Is HSrCl linear or bent?

Let ρ be the departure of the H–Sr–Cl angle of HSrCl from 180°, in radians, and model the bend as motion in a whole plane with radius ρ. In cm⁻¹,

H = −3.64∇² + V, V = −1083.5ρ² + 1264ρ⁴.

V was fitted to CCSD(T)/def2-TZVPP energies along a relaxed scan, cut at ρ = 0.8 to suit the fit (rms error 3 cm⁻¹), and K = 3.64 comes from the mass-weighted length of that path's inner part; the rounded numbers define H. Its levels E(n, ℓ) have n radial nodes and angular momentum ℓ. Bound γ = 1 − 4[E(0,1) − E(0,0)]/[E(1,0) − E(0,0)], which is −1 for a harmonic linear molecule and +1 for a rigidly bent one. All claims are about this model, not about experiment.

Bounds, including derived ones, are rounded outwards (lower ones down, upper ones up). Slacks come from the printed numbers.

V is lowest, −232.19, at an angle of 142.5°. Put t = ρ². The uncertainty relation in sector ℓ is ⟨−∇²⟩⟨t⟩ ≥ (ℓ + 1)², so a line under V(t) gives a bound. V exceeds its tangent at t = b by 1264(t − b)². For ℓ = 0, b = 0.436 gives −240.28 + 2√(3.64·18.708), so E(0,0) ≥ −224. For ℓ = 1, b = 0.456 gives −262.83 + 4√(3.64·69.268), so E(0,1) ≥ −200. For ℓ = 2, b = 0.48 gives −291.23 + 6√(3.64·129.94), so E(0,2) ≥ −161.

From above, the radial function ρ^p exp(−kt) has ⟨tʲ⟩ = (p + 1)…(p + j)/(2k)ʲ and kinetic energy 2Kk(1 + ℓ²/p), or 2Kk at ℓ = 0. For ℓ = 0, p = 3 and k = 5.33 give kinetic energy 38.80 and ⟨V⟩ = −406.57 + 222.47, so E(0,0) ≤ −145.2. For ℓ = 1, p = 4 and k = 6.2 give kinetic energy 56.42 and ⟨V⟩ = −436.90 + 246.62, so E(0,1) ≤ −133.8. For ℓ = 2, p = 5 and k = 6.86 give kinetic energy 89.89 and ⟨V⟩ = −473.83 + 282.03, so E(0,2) ≤ −101.9.

Barta's bound, the least local energy Hψ/ψ of a nodeless radial function, can follow the shape of V. The function exp(−13.61t)(1 + 1.6t)^13 has local energy

(−104.686 − 1202.08t + 2863.4t² − 5633.23t³ + 3235.84t⁴)/(1 + 1.6t)²,

which dips to −155.37 at t = 0.18 and −155.41 at t = 0.69. The table gives its minimum, checked by Sturm's theorem, and each bound's slack, which is its distance to the opposite bound in the last row of the final table, relative to the zero-point energy 80.50.

ℓ | Barta's function | bound | slack | slack of the tangent | slack from above
0 | exp(−13.61t)(1 + 1.6t)^13 | −155.5 | 4.7% | 90% | 8.1%
1 | ρ exp(−15.59t)(1 + 1.01t)^19 | −139.6 | 1.9% | 77% | 5.3%
2 | ρ² exp(−17.963t)(1 + 0.732t)^27 | −105.62 | 1.0% | 70% | 3.6%

E(1,0) has a node, so Barta's bound does not reach it. Write V = −1529.44 + 1697.3ρ² + 1264(ρ² − 1.1)², and replace the square of R = ρ² − 1.1 by RPR ≤ R², where P projects on N states of the oscillator in front, as Bazley and Fox do. That lowers every level and leaves a finite matrix. With Ritz values from above, in N + 1 states:

N | E(0,0) | E(0,1) | E(0,2) | E(1,0) | γ | time
2 | [−748, −103] | [−594, −102] | [−441, −78] | [−430, 84] | no bound | 9 ms
4 | [−176, −149] | [−139.3, −137.5] | [−105.50, −104.69] | [−107, −1] | [−2.7, 0.8] | 10 ms
6 | [−151.95, −151.67] | [−138.15, −138.04] | [−104.812, −104.781] | [−11.2, −9.9] | [0.603, 0.620] | 10 ms
8 | [−151.6936, −151.6920] | [−138.0551, −138.0537] | [−104.78585, −104.78522] | [−10.0460, −10.0412] | [0.61481, 0.61492] | 10 ms
10 | [−151.69214, −151.69212] | [−138.05389, −138.05386] | [−104.78530, −104.78528] | [−10.041579, −10.041534] | [0.614875, 0.614877] | 20 ms

So in this model HSrCl is quasi-linear, on the bent side. Its ground level lies below the barrier to linearity, by about 152 cm⁻¹. E(1,0) − E(0,2), which is zero for an oscillator, lies in [94.743, 94.744].

Gaps and ratios use the printed bounds unless stated. Intermediate decimals and uncertified values are each rounded from full precision. The verdict uses the row N = 10.